Weighted clusters for the spin-1/2 Heisenberg model in a field on a modulated square lattice, J = (1, 0.2, 0.3), h = 0.8

Spins 1/2 sit on an infinite square lattice with a periodic pattern of couplings. Its 2D cell has eight sites (A1 to A4, B1 to B4), and B2(−1,0) is B2 shifted by (−1,0) cells. Each cell's 16 bonds form three symmetry classes:
class 1, J₁ = 1: A1–A2, A1–A4, A2–A3, A3–A4 (making squares)
class 2, J₂ = 0.2: A1–B2(−1,0), A1–B3, A2–B1, A2–B4(0,−1), A3–B2, A3–B3(1,0), A4–B1(0,1), A4–B4 (making squares)
class 3, J₃ = 0.3: B1–B2(−1,−1), B1–B3, B2–B4, B3–B4(−1,−1) (making squares)
H = Σ J Sᵢ·Sⱼ − h Σ Sᶻᵢ counts each bond once, with h = 0.8 and ħ = 1. Bound the ground-state energy per site, e.

Bounds are rounded outwards (lower ones down, upper ones up), and the levels in the term-by-term sum down. Gaps and percentages come from the printed numbers.

Let c₁, c₂, c₃ be the means of ⟨S·S⟩ over each class and m(A), m(B) those of ⟨Sᶻ⟩ over each letter's sites. Then e = 0.5 c₁ + 0.2 c₂ + 0.15 c₃ − 0.4 m(A) − 0.4 m(B). Let each bond take the field (1/3)|J| from an A site and 0.8 |J| from a B site. One bond splits by its total Sᶻ, with levels −0.75, 0.25, −1/12, 7/12 in class 1; −0.05 ± √(0.1² + (7/150)²), −19/300, 49/300 in class 2; −0.225, 0.075, −0.165, 0.315 in class 3. Term by term, e ≥ −(1/2) × 0.75 − 0.1604 − (1/2) × 0.225 = −0.6479.

Any state bounds e from above. These repeat a unit along the given cell vectors, perhaps with commuting or disjoint gates on top, so that interval arithmetic can evaluate them on the infinite lattice.
optimized unit | repeated by | e ≤
eight unentangled spins | (1,0) (0,1) | −0.3286
eight spins with 16 commuting gates exp(−iθSᶻSᶻ), one a bond, in local axes | (1,0) (0,1) | −0.3899
one 16-site cluster | (1,1) (1,−1) | −0.4155
one 16-site cluster joined by three 4-site gates | (1,1) (1,−1) | −0.4177

For Anderson's cluster bound, spread one cell's total couplings, 4 for c₁, 1.6 for c₂, 1.2 for c₃, −3.2 for m(A) and −3.2 for m(B), over the matching terms in a cluster, to make an operator W. Averaged over its symmetry copies, ⟨W⟩ = 8e in the ground state, so e ≥ λ/8 for its lowest eigenvalue λ. The weights can be tuned, and other terms added with weights that cancel over equivalent places, since neither changes that average. These are six of 50 clusters tried with tuned weights, each the best trade-off of bound and simplicity in its size range, except V, picked as a weaker contrast:
I, a square with two of its eight neighbours: A1, A2, B1, B3, A3, A4
II, a square with four of its eight neighbours: A1, A2, B1, B3, A3, A4, B2(−1,0), B4(0,−1)
III, A1 with its four neighbours and five further sites: A1, A2, A4, A3, B3, B2(−1,0), B1, B1(0,1), B4, B4(0,−1)
IV, a class-1 square with its eight neighbours: A1, A2, A3, A4, B1, B2, B3, B4, B1(0,1), B2(−1,0), B3(1,0), B4(0,−1)
V, a class-3 square with its eight neighbours: B1, B3, B4(−1,−1), B2(−1,−1), A1, A2, A1(0,−1), A2(−1,0), A3(−1,0), A4(0,−1), A3(−1,−1), A4(−1,−1)
VI, A1 with its four neighbours and nine further sites: A1, A2, A4, A3, B3, B2(−1,0), A3(−1,0), B1, B1(0,1), B4, B4(0,−1), B2, B3(1,0), A1(1,0)

The table has certified lower bounds on e, with the number of free weights in brackets. The gap is from a row's best bound to the best trial state's energy, relative to that energy's magnitude, 0.4177.
cluster | sites | bonds by class | equal weights | tuned weights | added pair terms | added three-site terms | gap | seconds
I | 6 | 4+2+1 | −0.4381 | −0.4335 (3) | −0.4328 (7) | −0.4328 (12) | 3.6% | 0.4
II | 8 | 4+4+1 | −0.4734 | −0.4257 (5) | −0.4244 (17) | −0.4244 (52) | 1.6% | 0.8
III | 10 | 4+6+2 | −0.4411 | −0.4227 (7) | −0.4213 (33) | −0.4213 (166) | 0.86% | 5
IV | 12 | 4+8+4 | −0.4207 | none free | none free | none free | 0.72% | 0.5
V | 12 | 4+8+4 | −0.5429 | none free | none free | none free | 30% | 0.6
VI | 14 | 4+12+4 | −0.4654 | −0.4202 (5) | −0.4202 (25) | not run | 0.60% | 13
On VI, tuned weights close 95% of the gap from −0.4654 and added pair terms none. The 10 sites of III beat the 12 of V by 0.1216.

Number the sites of IV from 1 to 12. Equal weights put 1 for c₁ on 1–2, 1–4, 2–3, 3–4; 0.2 for c₂ on 1–7, 1–10, 2–5, 2–12, 3–6, 3–11, 4–8, 4–9; 0.3 for c₃ on 5–7, 6–8, 9–10, 11–12; −0.8 for m(A) on 1, 2, 3, 4; −0.4 for m(B) on 5, 6, 7, 8, 9, 10, 11, 12. For total Sᶻ = 2, 3, 4, 5, 6, W's lowest levels are −3.2518, −3.3249, −3.3654, −2.9141, −1.5000, and no other sector goes below the least of them. Interval Cholesky factorization proves W ≥ −3.3655, so e ≥ −0.4207.

The best lower bound is the table's entry for VI with tuned weights, whose certificate isn't printed. So −0.4202 ≤ e ≤ −0.4177, which is 0.0891 to 0.0916 below the unentangled state's −0.3286. Diagonalizing 16 sites with periods (1,1) (1,−1) gives an uncertified −0.4198.
uncertified mean | optimum of cluster VI | best trial state | difference × coefficient in e
c₁ | −0.4721 | −0.4862 | −0.0071
c₂ | −0.0695 | −0.0476 | 0.0044
c₃ | 0.2019 | 0.2321 | 0.0045
m(A) | 0.0258 | 0.0118 | 0.0056
m(B) | 0.4755 | 0.4882 | −0.0051
The last column adds up to 0.0023, which differs from cluster VI's gap of 0.0025 owing to rounding.

Reusing cluster IV, without added terms, at other values of h gives these bounds, beside some of its uncertified means:
h | e ≥ | m(A) | m(B)
0.2 | −0.3725 | 0.002 | −0.001
0.4 | −0.3727 | 0.003 | −0.002
0.6 | −0.3798 | 0.03 | 0.24
1 | −0.4724 | 0.04 | 0.48
1.2 | −0.5248 | 0.06 | 0.47
1.6 | −0.6650 | 0.25 | 0.50
Used as a trial state at another h, the original ground state has energy e + (−0.5 m(A) − 0.5 m(B))(h − 0.8), which can't be below that row's bound. Since e ≤ −0.4177, h = 1.2 gives 0.5 m(A) + 0.5 m(B) ≤ (−0.5248 + 0.4177)/(−0.4) ≤ 0.268 and h = 0.6 gives 0.5 m(A) + 0.5 m(B) ≥ (−0.3798 + 0.4177)/0.2 ≥ 0.189.